The critical coupling of a confined well on the line

(a) A particle on the line is kept in |x| < 1, with ψ = 0 at |x| = 1. It has H = p² − λv, with ħ = 1 and v = 3 − x². Enclose the coupling λ₁ above which it has a negative level.
(b) Enclose the coupling λ₁ above which it has a negative level among odd states. The rest is as in (a).

Bounds are rounded outwards (lower ones down, upper ones up), and β is rounded up. Gaps and percentages come from the rounded numbers as printed.

(a) The lowest state f is even, so work on 0 < x < 1. The wall sets f(1) = 0. Let G invert f ↦ −f″; here Gxⁿ = (1 − xⁿ⁺²)/((n + 1)(n + 2)). Then 1/λ₁ is the top eigenvalue of the positive Birman–Schwinger operator K = Gv. The trace of K is (Gv)(0) = 3/2 − 1/12 = 17/12, so λ₁ ≥ 12/17 > 0.70588.

For f > 0 and g = Kf, −g″ = vf, so Barta's inequality and the Rayleigh quotient of g give inf f/g ≤ λ₁ ≤ ∫vfg/∫vg². Integrals use ∫xⁿ = 1/(n + 1) with the weight.

With f = 1 − x², vf = 3 − 4x² + x⁴ and g = (1/30)h, where h = 36 − 45x² + 10x⁴ − x⁶.
  (36 − 9x² + x⁴)(f/g − 5/6) = 15x²/2 − 5x⁴/6 = x²(15/2 − 5x²/6) ≥ 0
  ∫vfh = 108 − 93 + 246/5 − 88/7 + 14/9 − 1/11 = 183968/3465
  ∫vh² = 3888 − 3672 + 2295 − 5661/7 + 514/3 − 250/11 + 23/13 − 1/15 = 27816704/15015
So λ₁ ≥ 5/6 > 0.83333 and λ₁ ≤ 30·(183968/3465)/(27816704/15015) < 0.85977.

By the trace, K's other eigenvalues are at most 17/12 − 434636/373685 ≤ 0.26 = β. This f has ∫vf² = 3 − 7/3 + 1 − 1/7 = 32/21, and Temple's inequality for K gives λ₁ ≥ (∫vfg − β∫vf²)/(∫vg² − β∫vfg) = (91984/51975 − 0.26·(32/21))/(6954176/3378375 − 0.26·(91984/51975)) > 0.85940.

So 0.85940 ≤ λ₁ ≤ 0.85977, a gap of 0.043% of λ₁ itself. Numerically (uncertified) λ₁ ≈ 0.859626. On the same scale the lower bounds 0.70588, 0.83333 and 0.85940 miss it by 18%, 3.1% and 0.026%, and the upper by 0.017%.

(b) Writing ψ = xf(|x|) makes f a radial function in 3 dimensions, with ∇²f = f″ + 2f′/x and weight x². Below, x stands for |x|. Let G invert f ↦ −∇²f; here Gxⁿ = (1 − xⁿ⁺²)/((n + 2)(n + 3)). The trace of K is (Gv)(0) = 1/2 − 1/20 = 9/20, so λ₁ ≥ 20/9 > 2.222.

For f > 0 and g = Kf, −∇²g = vf, so Barta's inequality and the Rayleigh quotient of g give inf f/g ≤ λ₁ ≤ ∫vfg/∫vg². Integrals use ∫xⁿ = 1/(n + 3) with the weight.

With f = 1 − x², vf = 3 − 4x² + x⁴ and g = (1/210)h, where h = 68 − 105x² + 42x⁴ − 5x⁶.
  (2 − x)(2 + x)(17 − 5x²)(f/g − 105/34) = 3885x²/34 − 525x⁴/34 = x²(3885/34 − 525x²/34) ≥ 0
  ∫vfh = 68 − 587/5 + 614/7 − 32 + 62/11 − 5/13 = 57888/5005
  ∫vh² = 4624 − 47464/5 + 9213 − 15079/3 + 17942/11 − 4074/13 + 33 − 25/17 = 24325888/36465
So λ₁ ≥ 105/34 > 3.088 and λ₁ ≤ 210·(57888/5005)/(24325888/36465) < 3.641.

By the trace, K's other eigenvalues are at most 9/20 − 380092/1383885 ≤ 0.18 = β. This f has ∫vf² = 1 − 7/5 + 5/7 − 1/9 = 64/315, and Temple's inequality for K gives λ₁ ≥ (∫vfg − β∫vf²)/(∫vg² − β∫vfg) = (9648/175175 − 0.18·(64/315))/(6081472/402026625 − 0.18·(9648/175175)) > 3.549.

So 3.549 ≤ λ₁ ≤ 3.641, a gap of 2.5% of λ₁ itself. Numerically (uncertified) λ₁ ≈ 3.6267. On the same scale the lower bounds 2.222, 3.088 and 3.549 miss it by 39%, 15% and 2.1%, and the upper by 0.39%.